Torsional levels of isonicotinamide

Let φ be the O–C–C–C dihedral angle of isonicotinamide (SMILES NC(=O)c1ccncc1). In cm⁻¹, on 2π-periodic functions,

H = −F d²/dφ² + V, F = 0.582, V = 416 − 484 cos 2φ + 187 cos 4φ + 50 cos 6φ + 30 cos 8φ.

V was fitted to MP2/def2-TZVP energies along a relaxed scan (rms error 10 cm⁻¹), and F to the inverse reduced moment of inertia; the rounded numbers define H. Let E₀ < E₁ < … be the levels whose states are even in φ and have period π. Bound the ground level E₀ and the spacings above it, and find what they prove about the shape of isonicotinamide. All claims are about this model, not about experiment.

Bounds, including derived ones, the tabulated min U and any figure marked "at least" or "at most", are rounded outwards (lower ones down, upper ones up). Percentages come from the printed numbers.

Between 0° and 90°, V peaks at 0° (199.0) and 90° (1067.0). The well at 26° has V = 0.54 and V″ = 5222.5, so its harmonic quantum is √(2·0.582·5222.5) = 77.97 and its harmonic ground level 39.53.

For any S(φ), Barta's inequality with exp S gives E₀ ≥ min U, where U = V − 0.582(S″ + S′²). A cosine series S makes U a polynomial in cos 2φ, whose minimum is checked by Sturm's theorem.

S = 10 cos 2φ − 3.9 cos 4φ gives U ≈ 228.8 − 279.1 cos 2φ + 267.1 cos 4φ − 131.6 cos 6φ + 100.8 cos 8φ, with the minima 21.9 at 24° and 23.2 at 55°.

S = −1.993 cos 2φ + 2.463 cos 4φ − 2.315 cos 6φ gives a U with the minima 34.72 at 21°, 34.72 at 32° and 437 at 67°.

S = 10.194 cos 2φ − 4.819 cos 4φ + 0.464 cos 6φ − 0.605 cos 8φ gives a U with the minima 35.73 at 21°, 35.75 at 31° and 35.94 at 67°.

cosines in S | best min U found | distance to the upper bound 38.103536, relative to the zero-point energy 37.6 | time
1 | 0.5 | 100% | 60 ms
2 | 21.8 | 43% | 90 ms
3 | 34.7 | 9.1% | 100 ms
4 | 35.7 | 6.4% | 200 ms
6 | 37.46 | 1.7% | 300 ms
8 | 37.83 | 0.73% | 400 ms
12 | 38.028 | 0.20% | 800 ms

Excited levels need another argument. Keep cos mφ for even m ≤ M. Within the omitted waves H ≥ 0.582m², and only the first 4 of them couple back, so a finite matrix bounds every level from below. That floor passes E₁ only from m ≈ √(109.6/0.582) = 13.7. The upper ends are Ritz values, and the results after this table use M = 48. Rows that would repeat the one above are left out.

M | E₀ | E₁ | time
6 | [−113, 88] | [31, 174] | 6 ms
12 | [−37, 45] | [51, 124] | 7 ms
18 | [36.5, 38.6] | [75, 112] | 9 ms
24 | [38.097, 38.113] | [109.28, 109.71] | 10 ms
30 | [38.103518, 38.103606] | [109.5843, 109.5903] | 20 ms
36 | [38.103534, 38.103536] | [109.587113, 109.587159] | 10 ms
42 | [38.103535, 38.103536] | [109.587127, 109.587128] | 20 ms

In this table Barta's bound with 4 cosines is passed at M = 18. The lowest harmonic level, 39.53, is too high by at least 1.4.

With E₁ in [109.587127, 109.587128], the spacing E₁ − E₀ is 71.483 to 71.484. The same truncation works in the other sectors, where the bounds are subtracted before rounding. Among sin mφ with even m, the lowest level is 0.010296 to 0.010297 above E₀. Among cos mφ with odd m, the lowest level is at most 7×10⁻¹⁰ above E₀. Among sin mφ with odd m, the lowest level is 0.010296 to 0.010297 above E₀. E₀ is about 160.9 below the lowest peak, at 0°.

Gaps and ratios use the printed bounds unless stated. Intermediate decimals and uncertified values are each rounded from full precision.